# Finding the square that refutes an approximate density matrix: one C=O bond and one lone pair of formic anhydride with its C4–O5 bond stretched to 1.40 Å

Formic anhydride (C₂H₂O₃, SMILES O=COC=O, with its heavy atoms numbered from the left), with its C4–O5 bond stretched from 1.18 to 1.40 Å. It lies in the xy plane. We keep 6 electrons in 5 localized RHF/6-31G orbitals, and freeze the other 32. Filled in the mean field: 1 = σ(C4–O5), 2 = p(O5), 3 = πz(C4–O5). Empty: 4 = πz*(C4–O5), 5 = σ*(C4–O5).

H = Σ h_pq E_pq + ½ Σ (pq|rs) (E_pq E_rs − δ_qr E_ps), where E_pq = a†_p↑ a_q↑ + a†_p↓ a_q↓. It is defined by these rounded integrals, in units of 10 millihartree, with h_pq = h_qp and (pq|rs) = (qp|rs) = (rs|pq). Any others are zero.
h11 = −401, h22 = −353, h33 = −328, h44 = −256, h55 = −295, h15 = 54, h25 = 1, h34 = 53
(11|11) = 78, (11|22) = 60, (11|33) = 57, (11|44) = 52, (11|55) = 70, (22|22) = 75, (22|33) = 58, (22|44) = 43, (22|55) = 59, (33|33) = 57, (33|44) = 47, (33|55) = 56, (44|44) = 52, (44|55) = 52, (55|55) = 68
(12|12) = 5, (13|13) = 5, (14|14) = 3, (15|15) = 19, (23|23) = 3, (24|24) = 1, (25|25) = 3, (34|34) = 15, (35|35) = 3, (45|45) = 4
(11|15) = −5, (11|34) = −5, (22|15) = −17, (22|34) = −17, (33|15) = −9, (33|34) = −11, (44|15) = 3, (44|34) = 3, (55|15) = −6, (55|34) = −5
(12|25) = −3, (13|35) = −1, (13|45) = 4, (14|35) = 2, (14|45) = 1, (15|34) = 13, (23|24) = −2

Proved bounds are rounded outwards. Means, estimates and other approximate numbers below are rounded one at a time, so a list of them can miss its exact total in the last digit, and one that shows as zero may just be small.

Several common approximations to the lowest energy E of 6 electrons aren't the energy of any state, so they can fall below E. When one does, its one- and two-electron density matrices must give a negative mean to some operator that is really nonnegative. The aim is to find a simple one, a square |A|² = A†A, since the same squares are what a rigorous lower bound would need.

## A trial state

H is small enough to diagonalize numerically, so we use the ground state and its energy to choose a short trial state, allowing up to six configurations and 20 determinants in all. For an upper bound, mix these configurations, where |22↑↓0⟩ means a†_1↑ a†_1↓ a†_2↑ a†_2↓ a†_3↑ a†_4↓ acting on the vacuum, and so on:
φ1 = |22200⟩
φ2 = |↑2↑↓↓⟩ − 2|↑2↓↑↓⟩ + |↑2↓↓↑⟩ + |↓2↑↑↓⟩ − 2|↓2↑↓↑⟩ + |↓2↓↑↑⟩
φ3 = |22020⟩
φ4 = |02202⟩
φ5 = |22↑↓0⟩ − |22↓↑0⟩
φ6 = |↑220↓⟩ − |↓220↑⟩
The determinant |22200⟩ has the energy −2·401 − 2·353 − 2·328 + 78 + 75 + 57 + 4·60 + 4·57 + 4·58 − 2·5 − 2·5 − 2·3 = −1280. By the Slater–Condon rules, the lower triangle of ⟨φi|H + 1280|φj⟩ is
φ1: 0
φ2: 78, 1758
φ3: 15, 54, 67
φ4: 19, 54, 0, 202
φ5: 0, 78, 28, 0, 82
φ6: 2, 0, 0, 0, 44, 234
Take ψ = 200 φ1 − 8 φ2 − 42 φ3 − 16 φ4 + 21 φ5 − 5 φ6. Then ⟨ψ|H + 1280|ψ⟩ = −337504 and ⟨ψ|ψ⟩ = 43720, so E ≤ −1280 − 337504/43720 ≤ −1287.71.

## Three approximations

For each excited configuration φk, let v be its matrix element with φ1, d its diagonal element in the matrix above, and s = ⟨φk|φk⟩. Second-order (Epstein–Nesbet) perturbation theory gives it the amplitude −v/d and lowers the energy by v²/d. Treating the excitations as independent solves each 2 × 2 problem with φ1 exactly, which lowers the energy by √((d/2s)² + v²/s) − d/2s. The coupled electron pair approximation CEPA(0) keeps the couplings between the excitations, and solves Σ_l K_kl t_l = −v_k, with K the excited configurations' block of the matrix above. Each excitation then lowers the energy by −v t. We confine all three methods to these configurations, which we picked from the single and double excitations of φ1 in the ground state.

| configuration | v | d | s | second order | independent | CEPA(0) t | −v t |
| --- | --- | --- | --- | --- | --- | --- | --- |
| φ2 | 78 | 1758 | 12 | 3.461 | 3.383 | −0.04045 | 3.155 |
| φ3 | 15 | 67 | 1 | 3.358 | 3.205 | −0.25116 | 3.767 |
| φ4 | 19 | 202 | 1 | 1.787 | 1.772 | −0.08324 | 1.582 |
| φ5 | 0 | 82 | 2 | 0.000 | 0.000 | 0.143 | 0.000 |
| φ6 | 2 | 234 | 2 | 0.017 | 0.017 | −0.0355 | 0.071 |

The energies are about −1288.62 from second-order perturbation theory, −1288.38 from independent excitations and −1288.58 from CEPA(0). Diagonalizing gives E ≈ −1288.34 (computed, not proved), so all three are too low. Consider CEPA(0).

## Its density matrices

The linear equations make ⟨u|H − E₁|u⟩ stationary, for u = φ1 + Σ t φ and E₁ the energy of φ1, and its value is then Σ v t. So the method's energy is Σ w ⟨u|H|u⟩ for these unnormalized vectors u and weights w, with the amplitudes rounded:
u1 = φ1 − 0.04 φ2 − 0.251 φ3 − 0.083 φ4 + 0.143 φ5 − 0.035 φ6, with w = 1
u2 = φ1, with w = −0.132438
The last weight makes Σ w ⟨u|u⟩ = 1. With these rounded amplitudes, taking the means of all one- and two-electron operators by the same rule gives the energy −1288.57 and the occupations (1.965, 2.000, 1.814, 0.186, 0.035), after rounding. Only φ1 has a negative weight. So a square can be negative only if it is smaller on u1 than on φ1, for their lengths.

## The search

Let P_pp = a_p↓ a_p↑ and P_pq = a_q↓ a_p↑ + a_p↓ a_q↑ remove singlet pairs, let R_pq = (√2 a_q↑ a_p↑, a_q↓ a_p↑ + a_q↑ a_p↓, √2 a_q↓ a_p↓) remove a triplet pair, and let S_pq = ½ a_p† σ a_q, with σ the Pauli matrices. Write P12 for P_pq with p = 1 and q = 2, and so on, and sum a vector's square over its components. Squares of the P and R make up the D condition, those of their adjoints the Q condition, and those of the E and S the G condition. In each of the six types P, R, P†, R†, E and S, start from an operator A that annihilates φ1, and an operator B that takes φ1, or another configuration, to the same place as A takes an excited configuration. The mean of |A + cB|² is least at c = −⟨A†B⟩/⟨B†B⟩, where it is ⟨A†A⟩ − ⟨A†B⟩²/⟨B†B⟩. To find such pairs, compute these means for every A that annihilates φ1 and every B of its type that doesn't, apart from the E_pp and S_pp.

Of the 46 pairs with |⟨A†B⟩| > 0.02 and ⟨B†B⟩ > 0.1, the table has the eight with the largest ⟨A†B⟩²/⟨B†B⟩, taking at most two of each type.

| A | B | ⟨A†A⟩ | ⟨A†B⟩ | ⟨B†B⟩ | least mean |
| --- | --- | --- | --- | --- | --- |
| P34 | P33 | 0.1106 | 0.2944 | 0.8769 | 0.0118 |
| P44 | P33 | 0.0630 | −0.2510 | 0.8769 | −0.0088 |
| R14 | R13 | 0.53910 | 0.65944 | 5.34502 | 0.4577 |
| R24 | R23 | 0.5583 | 0.6678 | 5.4417 | 0.4763 |
| P34† | P44† | 0.1106 | −0.2944 | 0.8769 | 0.0118 |
| R35† | R45† | 0.53910 | −0.65944 | 5.34502 | 0.4577 |
| E34 | E43 | 0.2366 | −0.5020 | 1.8644 | 0.1014 |
| S34 | S43 | 0.0969 | 0.3765 | 1.3178 | −0.0107 |

An operator can take part in several excitations, and then it needs a partner for each. So in each type, take up to ten operators from the leading pairs, and try every set of two to four of them that has an A and a B and is connected by means above 0.02 in size. The best set is the one whose matrix of means ⟨X†Y⟩ has the lowest eigenvalue, after a penalty for each extra operator. Of the 57 sets tried, here is the best in each type, unless it has only two operators, with the lower triangle of its matrix of means.

For removing a singlet pair:
P44: 0.0630
P34: −0.0718, 0.1106
P33: −0.2510, 0.2944, 0.8769
Before rounding, its lowest eigenvalue is about −0.0127.

For adding a singlet pair:
P33†: 0.0630
P34†: 0.0718, 0.1106
P44†: −0.2510, −0.2944, 0.8769
Before rounding, its lowest eigenvalue is about −0.0127.

For moving an electron:
E15: 0.0475
E34: 0.0601, 0.2366
E43: −0.2400, −0.5020, 1.8644
E51: −0.1660, −0.2400, 0.0601, 1.9766
Before rounding, its lowest eigenvalue is about −0.0024.

## A negative square

Among the best sets of each type, the most negative eigenvalue is about −0.0127, and comes from removing a singlet pair. Rounding its eigenvector gives the square
|P44 − 0.44 P34 + 0.43 P33|²
Its matrix elements ⟨u|·|u⟩ in u1 and u2 are about 0.00695 and 0.18490. With their weights these add up to about −0.01754, and exact arithmetic confirms that the sum is negative. In ψ, which is a real state, the same square has the mean 0.01921.

## Result

So it is proved that no state, pure or mixed, has these density matrices: they break the D condition. The lowest eigenvalues of the whole D, Q and G matrices, in these operators, are about −0.0127, −0.0127 and −0.0219. Imposing all three conditions and minimizing gives a lower bound of about −1288.70 (computed, not proved), which is 0.12 below the approximate energy. So these squares rule out the method's density matrices, but this bound doesn't rule out its energy.

# The same method for 6 electrons in 5 orbitals of formic anhydride with its C4–O5 bond stretched to 2.00 Å

Formic anhydride (C₂H₂O₃, SMILES O=COC=O, with its heavy atoms numbered from the left), with its C4–O5 bond stretched from 1.18 to 2.00 Å. It lies in the xy plane. We keep 6 electrons in 5 localized RHF/6-31G orbitals, and freeze the other 32. Filled in the mean field: 1 = σ(C4–O5), 2 = p(O5), 3 = pz(O5). Empty: 4 = pz(C4), 5 = σ*(C4–O5).

H = Σ h_pq E_pq + ½ Σ (pq|rs) (E_pq E_rs − δ_qr E_ps), where E_pq = a†_p↑ a_q↑ + a†_p↓ a_q↓. It is defined by these rounded integrals, in units of 10 millihartree, with h_pq = h_qp and (pq|rs) = (qp|rs) = (rs|pq). Any others are zero.
h11 = −268, h22 = −331, h33 = −329, h44 = −187, h55 = −316, h15 = 43, h34 = 18
(11|11) = 62, (11|22) = 37, (11|33) = 37, (11|44) = 50, (11|55) = 45, (22|22) = 78, (22|33) = 69, (22|44) = 25, (22|55) = 66, (33|33) = 76, (33|44) = 26, (33|55) = 65, (44|44) = 57, (44|55) = 32, (55|55) = 71
(12|12) = 1, (13|13) = 1, (14|14) = 6, (15|15) = 11, (23|23) = 4, (25|25) = 3, (34|34) = 2, (35|35) = 3, (45|45) = 1
(11|15) = 9, (11|34) = 2, (22|15) = −14, (22|34) = −7, (33|15) = −14, (33|34) = −8, (44|15) = 11, (44|34) = 4, (55|15) = −11, (55|34) = −5
(12|25) = −1, (13|14) = 1, (13|35) = −1, (13|45) = 1, (14|45) = 3, (15|34) = 3, (23|24) = −1

Several common approximations to the lowest energy E of 6 electrons aren't the energy of any state, so they can fall below E.

## A trial state

H is small enough to diagonalize numerically, so we use the ground state and its energy to choose a short trial state, allowing up to six configurations and 20 determinants in all. For an upper bound, mix these configurations, where |22↑↓0⟩ means a†_1↑ a†_1↓ a†_2↑ a†_2↓ a†_3↑ a†_4↓ acting on the vacuum, and so on:
φ1 = |22200⟩
φ2 = |02202⟩
φ3 = |↑2↑↓↓⟩ − 2|↑2↓↑↓⟩ + |↑2↓↓↑⟩ + |↓2↑↑↓⟩ − 2|↓2↑↓↑⟩ + |↓2↓↑↑⟩
φ4 = |22↑↓0⟩ − |22↓↑0⟩
φ5 = |02220⟩
φ6 = |22002⟩
The determinant |22200⟩ has the energy −2·268 − 2·331 − 2·329 + 62 + 78 + 76 + 4·37 + 4·37 + 4·69 − 2·1 − 2·1 − 2·4 = −1080. By the Slater–Condon rules, the lower triangle of ⟨φi|H + 1080|φj⟩ is
φ1: 0
φ2: 11, 133
φ3: 18, 12, 426
φ4: 0, 0, 138, 62
φ5: 6, 1, −6, −2, 65
φ6: 3, 1, −6, 0, 0, 23
Take ψ = 100 φ1 − 7 φ2 − 10 φ3 + 19 φ4 − 9 φ5 − 13 φ6. Then ⟨ψ|H + 1080|ψ⟩ = −41757 and ⟨ψ|ψ⟩ = 12221, so E ≤ −1080 − 41757/12221 ≤ −1083.41.

## Three approximations

| configuration | v | d | s | second order | independent | CEPA(0) t | −v t |
| --- | --- | --- | --- | --- | --- | --- | --- |
| φ2 | 11 | 133 | 1 | 0.910 | 0.904 | −0.0668 | 0.735 |
| φ3 | 18 | 426 | 12 | 0.761 | 0.745 | −0.15443 | 2.780 |
| φ4 | 0 | 62 | 2 | 0.000 | 0.000 | 0.341 | 0.000 |
| φ5 | 6 | 65 | 1 | 0.554 | 0.549 | −0.095 | 0.570 |
| φ6 | 3 | 23 | 1 | 0.391 | 0.385 | −0.1678 | 0.503 |

The energies are about −1082.62 from second-order perturbation theory, −1082.58 from independent excitations and −1084.59 from CEPA(0). Diagonalizing gives E ≈ −1084.50 (computed, not proved), so one of them is too low. Consider CEPA(0).

## Its density matrices

The linear equations make ⟨u|H − E₁|u⟩ stationary, for u = φ1 + Σ t φ and E₁ the energy of φ1, and its value is then Σ v t. So the method's energy is Σ w ⟨u|H|u⟩ for these unnormalized vectors u and weights w, with the amplitudes rounded:
u1 = φ1 − 0.067 φ2 − 0.154 φ3 + 0.341 φ4 − 0.095 φ5 − 0.168 φ6, with w = 1
u2 = φ1, with w = −0.558892
With these rounded amplitudes, taking the means of all one- and two-electron operators by the same rule gives the energy −1084.59 and the occupations (1.688, 2.000, 1.426, 0.535, 0.350), after rounding. Only φ1 has a negative weight. So a square can be negative only if it is smaller on u1 than on φ1, for their lengths.

## The search

Of the 54 pairs with |⟨A†B⟩| > 0.02 and ⟨B†B⟩ > 0.1, the table has the eight with the largest ⟨A†B⟩²/⟨B†B⟩, taking at most two of each type.

| A | B | ⟨A†A⟩ | ⟨A†B⟩ | ⟨B†B⟩ | least mean |
| --- | --- | --- | --- | --- | --- |
| P34 | P33 | 0.91006 | 0.68200 | 0.45462 | −0.1130 |
| P45 | P13 | 0.4269 | −0.9240 | 1.5417 | −0.1269 |
| R14 | R13 | 1.2669 | 2.0460 | 3.4866 | 0.0663 |
| R24 | R23 | 1.6056 | 2.0460 | 4.2792 | 0.6274 |
| P13† | P45† | 0.4269 | −0.9240 | 1.5417 | −0.1269 |
| P34† | P44† | 0.9485 | −0.6820 | 0.4738 | −0.0332 |
| R35† | R45† | 1.2669 | −2.0460 | 3.4866 | 0.0663 |
| E34 | E51 | 0.8920 | −0.9240 | 1.7742 | 0.4108 |

Of the 118 sets tried, here is the best in each type, unless it has only two operators, with the lower triangle of its matrix of means.

For removing a singlet pair:
P14: 0.2326
P45: −0.3151, 0.4269
P13: 0.6820, −0.9240, 1.5417
Before rounding, its lowest eigenvalue is about −0.1297.

For removing a triplet pair:
R14: 1.2669
R35: −0.1238, 0.5961
R45: 0.3151, 0.0000, 0.1423
R13: 2.0460, 0.6302, 0.9240, 3.4866
Before rounding, its lowest eigenvalue is about −0.3515.

For adding a singlet pair:
P13†: 0.4269
P35†: 0.3151, 0.2326
P45†: −0.9240, −0.6820, 1.5417
Before rounding, its lowest eigenvalue is about −0.1297.

For adding a triplet pair:
R13†: 0.1423
R14†: 0.0000, 0.5961
R35†: −0.3151, −0.1238, 1.2669
R45†: 0.9240, −0.6302, −2.0460, 3.4866
Before rounding, its lowest eigenvalue is about −0.3515.

For moving an electron with a spin matrix:
S14: 0.1558
S54: 0.1575, 0.2235
S53: 0.4620, 0.5115, 0.9919
Before rounding, its lowest eigenvalue is about −0.0913.

## A negative square

Among the best sets of each type, the most negative eigenvalue is about −0.3515, and comes from adding a triplet pair. Rounding its eigenvector gives the square
|R13† − 0.69 R14† − 0.94 R35† − 0.85 R45†|²
Its matrix elements ⟨u|·|u⟩ in u1 and u2 are about 1.33965 and 4.33500. With their weights these add up to about −1.08315, and exact arithmetic confirms that the sum is negative. In ψ, which is a real state, the same square has the mean 1.73697.

## Result

So it is proved that no state, pure or mixed, has these density matrices: they break the Q condition. The lowest eigenvalues of the whole D, Q and G matrices, in these operators, are about −0.3515, −0.3515 and −0.3672. Imposing all three conditions and minimizing gives a lower bound of about −1085.81 (computed, not proved), which is 1.22 below the approximate energy. So these squares rule out the method's density matrices, but this bound doesn't rule out its energy.